Relaxation rate of a facilitated spin chain with a softened constraint

In equilibrium the sites of an infinite chain independently hold 0 or 1, with probabilities 1/2 and 1/2. Site i is redrawn at rate 1 if at least one of the sets {i − 2, i − 1}, {i − 1, i + 2} and {i + 1, i + 2} holds only 1's, and at rate 1/20 otherwise. Bound the generator's gap Δ.

All bounds are rounded outwards (lower ones down, upper ones up). The percentage width comes from the printed bounds, as does the percentage after “at least”, which is rounded down.

Minus the generator is H = Σhᵢ, where hᵢ = g(1 − average over site i), and the rate g depends on the context, which is written with a dot for that site. Comparison with independent sites gives Δ ≥ 1/20.

On 2 free sites (in parentheses) between fixed ones, the nonzero blocks of H are
00(00,01,10,11)00 (and 1 more with this spectrum): [[2,−1,−1,0], [−1,2,0,−1], [−1,0,2,−1], [0,−1,−1,2]]/40, eigenvalues 0, 1/20 (×2), 1/10
00(00,01,10,11)01 (and 5 more with this spectrum): [[2,−1,−1,0], [−1,2,0,−1], [−1,0,21,−20], [0,−1,−20,21]]/40, characteristic polynomial x(20x − 1)(800x² − 880x + 61), eigenvalues 0, 1/20, (22 − √362)/40, (22 + √362)/40
00(00,01,10,11)11 (and 5 more with this spectrum): [[21,−20,−1,0], [−20,40,0,−20], [−1,0,21,−20], [0,−20,−20,40]]/40, characteristic polynomial x(x − 1)(40x² − 82x + 23), eigenvalues 0, (41 − √761)/40, 1, (41 + √761)/40
01(00,01,10,11)11 (and 1 more with this spectrum): [[2,−1,−1,0], [−1,2,0,−1], [−1,0,2,−1], [0,−1,−1,2]]/2, eigenvalues 0, 1 (×2), 2

On 3 free sites, the slowest blocks of H are
00(000,001,010,011,100,101,110,111)00 (and 1 more with this spectrum): [[3,−1,−1,0,−1,0,0,0], [−1,3,0,−1,0,−1,0,0], [−1,0,3,−1,0,0,−1,0], [0,−1,−1,22,0,0,0,−20], [−1,0,0,0,3,−1,−1,0], [0,−1,0,0,−1,3,0,−1], [0,0,−1,0,−1,0,22,−20], [0,0,0,−20,0,−1,−20,41]]/40, characteristic polynomial x(20x − 1)(10x − 1)(320x² − 200x + 13)(6400x³ − 11040x² + 1924x − 77), eigenvalues 0, 1/20, 0.0599, (25 − √365)/80, 1/10, …
00(000,001,010,011,100,101,110,111)01 (and 1 more with this spectrum): [[3,−1,−1,0,−1,0,0,0], [−1,3,0,−1,0,−1,0,0], [−1,0,22,−20,0,0,−1,0], [0,−1,−20,41,0,0,0,−20], [−1,0,0,0,3,−1,−1,0], [0,−1,0,0,−1,3,0,−1], [0,0,−1,0,−1,0,22,−20], [0,0,0,−20,0,−1,−20,41]]/40, eigenvalues 0, 1/20, 0.0731, (22 − √362)/40, 0.124, …

Upper bounds. A test function Σₓe^(ikx)uₓ gives Δ ≤ f/S, its Dirichlet form over its variance, per site. Below, [w] is 1 where the string w occurs and 0 elsewhere. For u = [0000] at k = 0, f sums probability × rate × |change|² over one direction of each move that contributes: 000(1→0)000 1/128 × 1/40 × 16; 000(1→0)001 1/128 × 1/40 × 9; 000(1→0)01 1/64 × 1/40 × 4; 000(1→0)10 1/64 × 1/40 × 1; 000(1→0)11 1/64 × 1/2 × 1; 100(1→0)000 1/128 × 1/40 × 9; 100(1→0)001 1/128 × 1/40 × 4; 100(1→0)01 1/64 × 1/40 × 1; 10(1→0)000 1/64 × 1/40 × 4; 10(1→0)001 1/64 × 1/40 × 1; 01(1→0)000 1/64 × 1/40 × 1; 11(1→0)000 1/64 × 1/2 × 1. S is the Fourier sum of the covariances at all distances. The best few distinct bounds from each length of string, with k the best multiple of π/2 or π/3 for each u:
u | mean | covariance at distance 0, 1, … | k | S | f | Δ ≤
[0] | 1/2 | 1/4 | 0 | 1/4 | 21/160 | 21/40
[00] | 1/4 | 3/16, 1/16 | 0 | 5/16 | 119/1280 | 119/400
[01] | 1/4 | 3/16, −1/16 | π | 5/16 | 233/1280 | 233/400
[000] | 1/8 | 7/64, 3/64, 1/64 | 0 | 15/64 | 3/64 | 1/5
[010] | 1/8 | 7/64, −1/64, 1/64 | π | 11/64 | 71/1280 | 71/220
[0000] | 1/16 | 15/256, 7/256, 3/256, 1/256 | 0 | 37/256 | 71/2560 | 71/370
[00000] | 1/32 | 31/1024, 15/1024, 7/1024, 3/1024, … | 0 | 83/1024 | 33/2048 | 33/166
[000000] | 1/64 | 63/4096, 31/4096, 15/4096, 7/4096, … | 0 | 177/4096 | 377/40960 | 0.213
Optimizing u on 2, 3, 7, 9 sites (2, 4, 64, 256 parameters, 0.4 s) gives Δ ≤ 0.285, 0.191, 0.136, 0.132 at k = 0.

Lower bounds. Let εₘ be the least nonzero level of m consecutive terms with the worst fixed boundary. Terms more than 2 apart commute, so their products are ≥ 0, and ‖h‖ ≤ 1. Squaring the block and adding its translates, as Knabe did, then gives Δ ≥ (mεₘ − 2²)/(m − 2), which no length below makes positive. More flexibly, a semidefinite program makes Σᵢⱼhᵢhⱼ/(m − |i − j|) − γΣhᵢ/m + Y⊗1 − 1⊗Y ≥ 0 on the block, where Y acts on the excited states of m − 1 terms, within each class of strings that they connect. Over all translates Y cancels and only distant products are missing, so H² ≥ γH and Δ ≥ γ.
m | largest matrix | εₘ ≥ | that boundary | unknowns in Y | γ | seconds
3 | 8 | 1/20 | 00…00 | 96 | fails (≈ −0.19) | 0.03
4 | 16 | 0.0632 | 00…00 | 448 | fails (≈ −0.022) | 0.1
5 | 32 | 0.0649 | 00…00 | 1920 | 0.0975 | 2
6 | 64 | 0.0767 | 00…00 | 7936 | 0.104 | 73
7 | 128 | 0.0793 | 00…00 | – | not run | 0.1
8 | 256 | 0.0875 | 00…00 | – | not run | 0.4

What mattered at m = 5. Each version of that inequality is limited by a worst block state (uncertified), whose products at distance 0, 1, … add up to about the best γ, in units of its energy. With Y = 0 it has 51, 15, 23, 6, 5% of its energy on successive terms (averaged over degenerate states), whereas Y forces equal shares.
version | % of its energy in the leading contexts | products by distance | γ
Y = 0 | 01·11: 20, 00·11: 16, 10·11: 13, 01·01: 11, the rest: 40 | 0.684, −0.128, −0.698, 0.023, 0.025 | none
no products beyond distance 2 | 11·10: 17, 01·11: 13, 00·11: 11, 01·10: 9, the rest: 50 | 0.625, −0.211, −0.453 | none
full | 00·00: 28, 01·00: 16, 00·10: 16, 00·11: 9, the rest: 31 | 0.2740, −0.0930, −0.1252, 0.0155, 0.0263 | 0.0975

So 0.104 ≤ Δ ≤ 0.132, a width of 21% of the upper bound. The level ε₈ ≤ 0.0876, with 9, 11, 12, 13, 16, 12, 16, 11% of its energy on successive terms (averaged over its degenerate states), lies at least 15% below Δ: the ends put it inside the bulk gap.